Hydrogen in a slit ball: Temple and Lehmann bounds

In atomic units, H = −½∇² − 1/r acts in the 3D continuum region r < 3, 0 < φ < 2π, with ψ = 0 at r = 3 and ψ = 0 on the flat part of the boundary. The wave function is regular at r = 0. Enclose E, the second level with the angular factor (sin θ)^(1/2) sin(φ/2). Levels are counted within that sector.

Bounds, including intermediate ones, are rounded outwards (lower ones down, upper ones up). Gaps and percentages come from the printed numbers.

If E < ρ ≤ E₃, the third level, then (H − E)(H − ρ) ≥ 0. That gives Temple's E ≥ ⟨H⟩ − variance/(ρ − ⟨H⟩) whenever ⟨H⟩ < ρ. Removing the wall at r = 3 lowers every level, to the Coulomb level n = 1/2 + 3 = 7/2, so E₃ ≥ −1²/(2·3.5²) ≥ −0.04082. A share 0.2 of the kinetic energy holds −1/r above its level n = 3/2, −(2/9)/0.2. The other 0.8 sees the empty cavity, whose third level exceeds 5.749, so E₃ ≥ 0.8·5.749 − (2/9)/0.2 ≥ 3.488. The tangent 1/r ≤ (3/8)/r² + 2/3 turns the empty cavity's Bessel order 1 into 1/2. That function's third positive zero exceeds 9.424, so E₃ ≥ 9.424²/18 − 2/3 ≥ 4.267. Rounding down, take ρ = 4.2.

The angular factor is an eigenfunction of the angular Laplacian with eigenvalue −3/4. Put r = 3x and write the radial function as r^(1/2) f(x). On 0 < x < 1,
  Hf = [−x f″ − 3f′ − 6f]/(18x).
The measure is x³ dx, and f needs f(1) = 0. The first three basis functions are
  f₁ = 1 − x,  Hf₁ = −(1/6)/x + 1/3
  f₂ = x − x²,  Hf₂ = −(1/6)/x + 1/9 + (1/3)x
  f₃ = x² − x³,  Hf₃ = −4/9 + ½x + (1/3)x²
i, j | ⟨fᵢ, fⱼ⟩ | ⟨fᵢ, Hfⱼ⟩ | ⟨Hfᵢ, Hfⱼ⟩
1, 1 | 1/60 | 1/360 | 1/216
1, 2 | 1/105 | 1/360 | 11/1620
2, 2 | 1/168 | 5/1512 | 11/1080
1, 3 | 1/168 | 1/420 | 49/6480
2, 3 | 1/252 | 23/7560 | 59/5040
3, 3 | 1/360 | 1/336 | 1/70

The 2×2 secular equation 162ε² − 357ε + 28 = 0 has roots 0.081442 and 2.1223 (rounded up), so E ≤ 2.1223. Lehmann's vector, which maximizes the Temple bound, is near
  f = f₁ − 2f₂ = 1 − 3x + 2x²,
  Hf = (1/6)/x + 1/9 − (2/3)x,
with ⟨H⟩ = 37/18 ≈ 2.056 and variance 3.423. Subtracting 3.423/2.144 ≈ 1.597 gives E ≥ 0.45.
The 3×3 secular equation 54ε³ − 414ε² + 609ε − 46 = 0 has roots 0.079820, 1.8653 and 5.7216 (rounded up), so E ≤ 1.8653. Lehmann's vector is near
  f = 4f₁ − 11f₂ + 6f₃ = 4 − 15x + 17x² − 6x³,
  Hf = (7/6)/x − 23/9 − (2/3)x + 2x²,
with ⟨H⟩ = 151/81 ≈ 1.864 and variance 0.3478. Subtracting 0.3478/2.336 ≈ 0.149 gives E ≥ 1.715.

More polynomials close the gap, which is given relative to Δ = E₃ − E ≈ 2.90:
functions | Ritz upper | Temple with Ritz's vector | Lehmann lower | gap/Δ | seconds
2 | 2.2 | 0.4 | 0.4 | 0.62 | 0.002
3 | 1.87 | 1.71 | 1.72 | 0.052 | 0.003
4 | 1.838 | 1.771 | 1.818 | 0.0069 | 0.004
5 | 1.83268 | 1.83110 | 1.83191 | 2.7e-4 | 0.006
7 | 1.8325743 | 1.8325715 | 1.8325728 | 5.2e-7 | 0.008
9 | 1.83257417163 | 1.83257417028 | 1.83257417097 | 2.3e-10 | 0.01

The lower bound that each floor gives, with three functions (the last is min Hψ/ψ for a polynomial with two nodes):
floor | ρ | Lehmann
free atom | −0.04082 | no bound
shared kinetic energy | 3.488 | 1.655
inverse-square tangent | 4.267 | 1.724
local energy | 4.73 | 1.747
At ρ = 4.2, raising the lower bound from 1.72 to 1.83257417097 closes 75% of the 3-function gap.

Local-energy bounds on the same level with ∂ψ/∂r = −σψ at r = 3:
σ | lower | upper
0 | 0.6902 | 0.6903
0.3 | 0.8045 | 0.8046
3 | 1.4063 | 1.4064
∞ (ψ = 0) | 1.8325 | 1.8326